Order of two Bloch levels at Γ in a simple cubic lattice with space group Pm3̄n

A particle in the infinite continuum has H = −∇² + V, with

V = C₁ − 0.6 C₂ − 0.3 C₃
C₁ = cos 2x + cos 2y + cos 2z
C₂ = cos 2x cos y − cos 2x cos z + cyclic
C₃ = cos(2x + 2y) + cos(2x − 2y) + cyclic

Lengths are in units of a/2π and energies of (2πħ/a)²/2m, for a cube of side a. Reciprocal vectors G = (h, j, l) have integer entries, and |G|² = h² + j² + l².

At Bloch vector k = (0, 0, 0), sector A is odd under (x, y, z) → (y + π, x + π, z + π) and (−z + π, y + π, x + π). Sector B is even under (x, y, −z), and odd under (−x, y, z) and (x + π, z + π, y + π). Bound their lowest levels, E_A and E_B, and Δ = E_B − E_A. “+ cyclic” adds the two images, under x → y → z → x, of all the terms before it in its sum.

Bounds are rounded outwards (lower ones down, upper ones up), and each term in a sum's upper bound is rounded up. Percentages, and bounds on Δ for this V, come from the printed numbers.

Term by term V ≥ −(1×3 + 0.6×6 + 0.3×6) = −8.4, and subdividing the cell proves V ≥ v = −4.81.

Sector A has symmetrized waves of kinetic energy 1, 3, 5, …, of which six are needed.

function | kinetic energy t | mean square
f₁ = cos x + cos y + cos z | 1 | 3/2
f₂ = cos 2x cos y + cos 2x cos z + cyclic | 5 | 3/2
f₃ = cos 3x + cos 3y + cos 3z | 9 | 3/2
f₄ = cos 2x cos 2y cos z + cyclic | 9 | 3/8
f₅ = cos 3x cos y − cos 3x cos z + cyclic | 10 | 3/2
f₆ = cos 3x cos 2y + cos 3x cos 2z + cyclic | 13 | 3/2

C₁f₁ = (1/2) f₁ + f₂ + (1/2) f₃
C₂f₁ = (1/2) f₅
C₃f₁ = f₂ + 2 f₄ + f₆
Vf₁ = 0.5 f₁ + 0.7 f₂ + 0.5 f₃ − 0.6 f₄ − 0.3 f₅ − 0.3 f₆

So f₁ has energy θ = 1 + 0.5 = 1.5, and squared couplings (after normalization) w₂ = 0.7² = 0.49, w₃ = 0.5² = 0.25, w₄ = 0.6²/4 = 0.09, w₅ = 0.3² = 0.09 and w₆ = 0.3² = 0.09. W = V − v is nonnegative with mean 5.31 in f₁, so Cauchy–Schwarz gives W ≥ |Wf₁⟩⟨Wf₁|/⟨f₁, Wf₁⟩ (Aronszajn). This rank-one term lifts the lowest level of −∇² + v from −3.81 to at least E, for any E between that and the next level, −1.81, at which Σ w/(t + v − E) ≤ 5.31²/(E + 3.81) − 5.31. At E = −1.82 the left side is 0.49/2.01 + 0.34/6.01 + 0.09/7.01 + 0.09/10.01 ≤ 0.244 + 0.057 + 0.013 + 0.009 = 0.323 and the right is at least 8.858, so E_A ≥ −1.82. V averages 0.2 in f₂, so f₁ + u f₂ has energy (1.5 + 1.4 u + 5.2 u²)/(1 + u²), and u = −0.18 gives E_A ≤ 1.38.

Sector B starts at t = 1, 2, 3, …, of which nine are needed.

function | t | mean square
g₁ = sin x | 1 | 1/2
g₂ = sin x cos y − sin x cos z | 2 | 1/2
g₃ = sin x cos 2y + sin x cos 2z | 5 | 1/2
g₄ = sin x cos 2y cos z − sin x cos y cos 2z | 6 | 1/4
g₅ = sin 2x cos 2y − sin 2x cos 2z | 8 | 1/2
g₆ = sin 3x | 9 | 1/2
g₇ = sin x cos 2y cos 2z | 9 | 1/8
g₈ = sin 3x cos y − sin 3x cos z | 10 | 1/2
g₉ = sin 3x cos 2y + sin 3x cos 2z | 13 | 1/2

C₁g₁ = −(1/2) g₁ + g₃ + (1/2) g₆
C₂g₁ = −(1/2) g₂ + g₄ − (1/2) g₅ + (1/2) g₈
C₃g₁ = −g₃ + 2 g₇ + g₉
Vg₁ = −0.5 g₁ + 0.3 g₂ + 1.3 g₃ − 0.6 g₄ + 0.3 g₅ + 0.5 g₆ − 0.6 g₇ − 0.3 g₈ − 0.3 g₉

Here θ = 1 − 0.5 = 0.5, and w₂ = 0.3² = 0.09, w₃ = 1.3² = 1.69, w₄ = 0.6²/2 = 0.18, w₅ = 0.3² = 0.09, w₆ = 0.5² = 0.25, w₇ = 0.6²/4 = 0.09, w₈ = 0.3² = 0.09 and w₉ = 0.3² = 0.09. Now W has mean 4.31, and E = −2.82 lies between −3.81 and −2.81. The sum is 0.09/0.01 + 1.69/3.01 + 0.18/4.01 + 0.09/6.01 + 0.34/7.01 + 0.09/8.01 + 0.09/11.01 ≤ 9.000 + 0.562 + 0.045 + 0.015 + 0.049 + 0.012 + 0.009 = 9.692, against 4.31²/0.99 − 4.31 ≥ 14.453, so E_B ≥ −2.82. V averages −0.8 in g₃, so g₁ + u g₃ has energy (0.5 + 2.6 u + 4.2 u²)/(1 + u²), and u = −0.32 gives E_B ≤ 0.09.

So far −4.2 ≤ Δ ≤ 1.91, which leaves the order open. Now let P project on a sector's n functions of least kinetic energy, listed above or not. Ritz's upper bound ignores the rest. Schur's lower bound keeps the couplings to them, but lowers V to −4.81 among them. Aronszajn's lowers W = V + 4.81 ≥ 0 to WP(PWP)⁻¹PW, and also bounds the second level, which Temple's inequality needs.

sector | n | Ritz (upper) | Schur | Aronszajn | Temple | (upper − best lower)/splitting | time
A | 1 | 1.50 | −1.82 | −1.82 | no bound | 246% | 4 ms
A | 3 | 1.38 | 1.16 | 1.17 | 1.07 | 16% | 4 ms
A | 7 | 1.301 | 1.266 | 1.268 | 1.208 | 2.4% | 4 ms
A | 16 | 1.27879 | 1.27855 | 1.27856 | 1.27684 | 0.017% | 4 ms
A | 37 | 1.27859155 | 1.27859117 | 1.27859117 | 1.27858533 | 2.8×10⁻⁵% | 7 ms
B | 1 | 0.50 | −2.85 | −2.82 | no bound | 246% | 3 ms
B | 3 | 0.45 | −1.07 | −0.81 | no bound | 93% | 3 ms
B | 7 | 0.06 | −0.18 | −0.15 | −0.67 | 16% | 4 ms
B | 16 | −0.061 | −0.075 | −0.074 | −0.151 | 0.96% | 5 ms
B | 37 | −0.07084 | −0.07115 | −0.07114 | −0.07505 | 0.022% | 8 ms
B | 83 | −0.0711030 | −0.0711051 | −0.0711050 | −0.0711492 | 0.00015% | 17 ms

Hence −1.34969655 ≤ Δ ≤ −1.34969417, and B is lower. Among all the levels at this k (uncertified), E_A is band 11 and E_B is shared by bands 2 to 4.

First-order perturbation theory gives Δ = −1. Second order gives 1.5 − 0.49/4 − 0.34/8 − 0.09/9 − 0.09/12 ≈ 1.318 for A, which is provably too high, by about 2.9% of |Δ|. For B it gives 0.5 − 0.09/1 − 1.69/4 − 0.18/5 − 0.09/7 − 0.34/8 − 0.09/9 − 0.09/12 ≈ −0.121, which is provably too low, by about 3.7% of |Δ|.

By Hellmann–Feynman, ⟨C⟩ is a level's slope in that term's amplitude. The means in the converged states are uncertified, and the last column is proved.

term | mean in f₁ | in state A | in g₁ | in state B | Δ without the term
C₁ | 1/2 | −0.004 | −1/2 | −1.22 | [−0.114, −0.113]
C₂ | 0 | 0.03 | 0 | 0.13 | [−1.33, −1.32]
C₃ | 0 | −0.13 | 0 | 1.05 | [−1.05, −1.04]